Effective mass along ∇x from the ground state's density, in a face-centred cubic lattice with space group Fd3̄c

In the infinite continuum, H = −∇² + (∇²√ρ)/√ρ has ground state √ρ, where

ρ = 1 − 0.15 C₁ − 0.06 C₂
C₁ = cos(2x + 2y) − cos(2x − 2y) + cyclic
C₂ = cos(5x + 3y + z) + cos(5x + 3y − z) − cos(5x − 3y + z) + cos(5x − 3y − z) − cos(5x + y + 3z) + cos(5x + y − 3z) − cos(5x − y + 3z) − cos(5x − y − 3z) + cyclic

For small k along ∇x the lowest band is φ|k|². Bound φ = m/m*, which is also a mean-field condensate's superfluid fraction at this density. “+ cyclic” adds the two images, under x → y → z → x, of all the terms before it in its sum.

Bounds and percentage ranges are rounded outwards (lower limits down, upper ones up). Percentages come from the printed numbers.

For periodic u, the state √ρ exp(iκ(x + u)) has energy κ²J, where J = ⟨ρ|∇(x + u)|²⟩ is a mean over the cell. The best u is exact to order κ², so φ = min J. Subdividing the cell proves 0.14 ≤ ρ ≤ 1.91, so φ ≥ 0.14. By Cauchy–Schwarz, any conserved current also gives a lower bound. A uniform one gives φ ≥ 1/⟨1/ρ⟩ ≥ 0.83, and straight streamlines (Leggett) the mean of each line's harmonic mean, φ ≥ 0.86. At fixed x, ρ averages to 1, so no u(x) improves on φ ≤ 1.

Any u has a residual r = ∇·ρ∇(x + u), and correcting it would lower J by exactly ⟨r (−∇·ρ∇)⁻¹ r⟩. Replacing ρ there by its extremes puts the minimum between J − R/0.14 and J − R/1.91, where R = ⟨r (−∇²)⁻¹ r⟩. These 18 waves are needed, with −∇²f = tf:

wave | t | mean square
f₁ = cos 2x sin 2y + cos 2x sin 2z | 8 | 1/2
f₂ = sin(5x + 3y) cos z − cos(5x − 3y) sin z − cos(5x + y) sin 3z − sin(5x − y) cos 3z | 35 | 1
f₃ = sin(3x + 5y) cos z + cos(3x − 5y) sin z − sin(3x + y) cos 5z − cos(3x − y) sin 5z | 35 | 1
f₄ = cos(x + 5y) sin 3z + sin(x − 5y) cos 3z − sin(x + 3y) cos 5z + cos(x − 3y) sin 5z | 35 | 1
f₅ = sin(x + 3y) cos z − cos(x − 3y) sin z − cos(x + y) sin 3z − sin(x − y) cos 3z | 11 | 1
f₆ = sin 4x | 16 | 1/2
f₇ = cos(3x + 3y) sin z + sin(3x − 3y) cos z − sin(3x + y) cos 3z + cos(3x − y) sin 3z | 19 | 1
f₈ = sin 4x sin 2y sin 2z | 24 | 1/8
f₉ = cos 2x cos 4y sin 2z + cos 2x sin 2y cos 4z | 24 | 1/4
f₁₀ = sin 4x cos 4y + sin 4x cos 4z | 32 | 1/2
f₁₁ = cos(5x + 5y) sin z − sin(5x − 5y) cos z − cos(5x + y) sin 5z + sin(5x − y) cos 5z | 51 | 1
f₁₂ = sin(x + 7y) cos z − cos(x − 7y) sin z − cos(x + y) sin 7z − sin(x − y) cos 7z | 51 | 1
f₁₃ = cos(7x + 3y) sin z + sin(7x − 3y) cos z − sin(7x + y) cos 3z + cos(7x − y) sin 3z | 59 | 1
f₁₄ = cos(5x + 5y) sin 3z + sin(5x − 5y) cos 3z − sin(5x + 3y) cos 5z + cos(5x − 3y) sin 5z | 59 | 1
f₁₅ = sin(x + 7y) cos 3z + cos(x − 7y) sin 3z − sin(x + 3y) cos 7z − cos(x − 3y) sin 7z | 59 | 1
f₁₆ = cos(3x + 7y) sin 3z − sin(3x − 7y) cos 3z − cos(3x + 3y) sin 7z + sin(3x − 3y) cos 7z | 67 | 1
f₁₇ = sin(7x + 5y) cos z + cos(7x − 5y) sin z − sin(7x + y) cos 5z − cos(7x − y) sin 5z | 75 | 1
f₁₈ = sin(5x + 7y) cos z − cos(5x − 7y) sin z − cos(5x + y) sin 7z − sin(5x − y) cos 7z | 75 | 1

∇x·∇C₁ = −4 f₁ and ∇x·∇C₂ = −10 f₂ + 6 f₃ − 2 f₄. So u = 0 has r = 0.6 f₁ + 0.6 f₂ − 0.36 f₃ + 0.12 f₄ and R = 0.6²×(1/2)/8 + 0.6²×1/35 + 0.36²×1/35 + 0.12²×1/35 ≈ 0.03690, giving 0.736 ≤ φ ≤ 0.981, which gains nothing from below. Next vary u in f₁.

−∇·(C₁∇f₁) = −4 f₁ − 8 f₆ − 24 f₈ + 12 f₉ + 8 f₁₀
−∇·(C₂∇f₁) = 2 f₂ − 2 f₄ − 4 f₅ − 2 f₇ − 6 f₁₁ − 6 f₁₂ + 8 f₁₃ − 8 f₁₄ + 8 f₁₅ + 10 f₁₆ + 12 f₁₇ − 12 f₁₈

With coefficient c₁, J = 1 − 0.6 c₁ + 4.3 c₁². Near its minimum, u = 0.07 f₁ has J ≈ 0.979 and
r = −0.002 f₁ + 0.6084 f₂ − 0.36 f₃ + 0.1116 f₄ − 0.0168 f₅ − 0.084 f₆ − 0.0084 f₇ − 0.252 f₈ + 0.126 f₉ + 0.084 f₁₀ − 0.0252 f₁₁ − 0.0252 f₁₂ + 0.0336 f₁₃ − 0.0336 f₁₄ + 0.0336 f₁₅ + 0.042 f₁₆ + 0.0504 f₁₇ − 0.0504 f₁₈.
Then R ≈ 0.015667 (its largest parts being 68% from f₂, 24% from f₃ and 2.3% from f₄), so 0.86 ≤ φ ≤ 0.98. The best u has the symmetry of ∇x·∇ρ, and all such waves up to a cutoff give:

symmetrized waves in u | J ≤ | φ ≥ | φ ≤ | width/(1 − φ) | time
13 with t ≤ 35 | 0.9616 | 0.9523 | 0.9610 | 22% | 0.9 ms
31 with t ≤ 59 | 0.9613 | 0.9536 | 0.9608 | 18% | 6 ms
69 with t ≤ 104 | 0.9606 | 0.9568 | 0.9603 | 8.7% | 1 ms
158 with t ≤ 179 | 0.95987 | 0.95929 | 0.95983 | 1.3% | 7 ms
348 with t ≤ 304 | 0.959755 | 0.959659 | 0.959748 | 0.22% | 9 ms

So 1.041940 ≤ m*/m ≤ 1.042037. Second order in ρ − 1 gives 1 − 0.03690, which is provably too high, by 8.3% to 8.6% of 1 − φ.

Changing the modulation gives:

ρ | second order | certified φ
1 − 0.075 C₁ − 0.03 C₂ | 0.9908 | [0.9905, 0.9906]
1 − 0.06 C₂ | 0.9856 | [0.9850, 0.9851]
1 − 0.15 C₁ | 0.9775 | [0.9783, 0.9784]